Three lower bounds compared for a linear-plus-quadratic potential on the half-line

(a) A particle on the half-line x > 0, with ψ(0) = 0, has H = −d²/dx² + V with V = x² − x (ħ²/2m = 1). E₀ is its lowest energy. Bound E₀ by a solvable potential, by a factorization and by Temple's inequality.
(b) As in (a), with V = x² − 4x.

Bounds are rounded outwards (lower ones down, upper ones up), and energy variances are rounded up. Gaps, percentages and ratios of misses come from the rounded numbers as printed.

(a) Writing ψ = xf(x) makes f a radial function in 3 dimensions, with ∇²f = f″ + 2f′/x and weight x².

The harmonic potential V₀ = 16x²/25 has levels eₙ = (4/5)(4n + 3). Since
  V − V₀ + 25/36 = 9x²/25 − x + 25/36 = (9/25)(x − 25/18)² ≥ 0
min–max gives E₀ ≥ 12/5 − 25/36 = 307/180.

For real W(x), integrating ‖f′ + Wf‖² by parts gives H = A†A + U, with A = d/dx + W and U = V + div W − W², where div W = W′ + 2W/x (it is enough to treat f that vanish near x = 0). As A†A ≥ 0, E₀ ≥ inf U, and a number lies under U if the difference can be written with no negative term. With W = kx + b + a/x, U = (1 − k²)x² − (2bk + 1)x − 2ak − b² + 3k + (2b − 2ab)/x + (a − a²)/x², and inf U is largest near a = 0.0662, b = −0.206 and k = 0.916. For W = 11x/12 − 5/24 + 1/(15x),
  div W = 11/4 − 5/(12x) + 1/(15x²) and W² = 121x²/144 − 55x/144 + 53/320 − 1/(36x) + 1/(225x²)
  U = 23x²/144 − 89x/144 + 827/320 − 7/(18x) + 14/(225x²)
  x²(U − 71/40) = 23x⁴/144 − 89x³/144 + 259x²/320 − 7x/18 + 14/225 = (x − 2/5)²[(23/144)(x − 353/230)² + 1397/110400] + 13x²/4800 + x/1500 ≥ 0
so E₀ ≥ 71/40 = 1.775.

Let E₁ be the next level. With the same comparison to V₀ = 16x²/25, min–max gives E₁ ≥ 28/5 − 25/36 = 883/180 > 19/4. If E₁ ≥ ρ, then (H − E₀)(H − ρ) ≥ 0, so a state of mean energy η < ρ and variance σ² gives Temple's bounds η − σ²/(ρ − η) ≤ E₀ ≤ η.

For f = (1 + 3x)φ with φ = e^(−2x), (H − 2)f = (3x³ − 2x² − 19x + 18 − 2/x)φ. Averaging over the normalized φ², ⟨xⁿ⁺¹⟩/⟨xⁿ⟩ = (n + 3)/4, so ⟨1/x²⟩ = 8, ⟨1/x⟩ = 2, ⟨x⟩ = 3/4, ⟨x²⟩ = 3/4, ⟨x³⟩ = 15/16, ⟨x⁴⟩ = 45/32, ⟨x⁵⟩ = 315/128 and ⟨x⁶⟩ = 315/64. Then
  ‖f‖² = ⟨9x² + 6x + 1⟩ = 27/4 + 9/2 + 1 = 49/4
  (f, (H − 2)f) = ⟨9x⁴ − 3x³ − 59x² + 35x + 12 − 2/x⟩ = 405/32 − 45/16 − 177/4 + 105/4 + 12 − 4 = −5/32
  ‖(H − 2)f‖² = ⟨9x⁶ − 12x⁵ − 110x⁴ + 184x³ + 277x² − 676x + 400 − 72/x + 4/x²⟩ = 2835/64 − 945/32 − 2475/16 + 345/2 + 831/4 − 507 + 400 − 144 + 32 = 1365/64
so η = 2 + (−5/32)/(49/4) = 779/392 and σ² = (1365/64)/(49/4) − (5/392)² < 1.75. Thus E₀ ≥ 779/392 − 1.75/(19/4 − 779/392) > 1.353.

So 1.775 ≤ E₀ ≤ 1.988, a gap of 10% of the zero-point energy (2.06). Numerically (uncertified) E₀ ≈ 1.8108. On the same scale the lower bounds 1.705, 1.775 and 1.353 miss it by 5.1%, 1.7% and 22%, and the upper by 8.6%. Here the factorization comes 0.1058/0.0358 ≈ 3.0 times closer than the solvable potential.

(b) The harmonic potential V₀ = x²/9 has levels eₙ = (1/3)(4n + 3). Since
  V − V₀ + 9/2 = 8x²/9 − 4x + 9/2 = (8/9)(x − 9/4)² ≥ 0
min–max gives E₀ ≥ 1 − 9/2 = −7/2.

With W = kx + b + a/x, U = (1 − k²)x² − (2bk + 4)x − 2ak − b² + 3k + (2b − 2ab)/x + (a − a²)/x², and inf U is largest near a = 1.00, b = −2.00 and k = 1.00. For W = x − 2 + 1/x,
  div W = 3 − 4/x + 1/x² and W² = x² − 4x + 6 − 4/x + 1/x²
  U = −3
so E₀ ≥ −3.

The harmonic potential V₀ = x²/4 has levels eₙ = (1/2)(4n + 3). Since
  V − V₀ + 16/3 = 3x²/4 − 4x + 16/3 = (3/4)(x − 8/3)² ≥ 0
min–max gives E₁ ≥ 7/2 − 16/3 = −11/6.

For f = φ = x³ e^(−2x), (H + 4)f = (x² − 4x + 16/x − 12/x²)φ. Averaging over the normalized φ², ⟨xⁿ⁺¹⟩/⟨xⁿ⟩ = (n + 9)/4, so ⟨1/x⁴⟩ = 16/105, ⟨1/x³⟩ = 4/21, ⟨1/x²⟩ = 2/7, ⟨1/x⟩ = 1/2, ⟨x⟩ = 9/4, ⟨x²⟩ = 45/8, ⟨x³⟩ = 495/32 and ⟨x⁴⟩ = 1485/32. Then
  (f, (H + 4)f) = ⟨x² − 4x + 16/x − 12/x²⟩ = 45/8 − 9 + 8 − 24/7 = 67/56
  ‖(H + 4)f‖² = ⟨x⁴ − 8x³ + 16x² + 32x − 152 + 96/x + 256/x² − 384/x³ + 144/x⁴⟩ = 1485/32 − 495/4 + 90 + 72 − 152 + 48 + 512/7 − 512/7 + 768/35 = 2911/1120
so η = −4 + 67/56 = −157/56 and σ² = 2911/1120 − (67/56)² < 1.17. Thus E₀ ≥ −157/56 − 1.17/(−11/6 + 157/56) > −4.010.

So −3.000 ≤ E₀ ≤ −2.803, a gap of 19% of the zero-point energy (1.04). Numerically (uncertified) E₀ ≈ −2.9642. On the same scale the lower bounds −3.500, −3.000 and −4.010 miss it by 52%, 3.4% and 101%, and the upper by 16%. Here the factorization comes 0.5358/0.0358 ≈ 15 times closer than the solvable potential.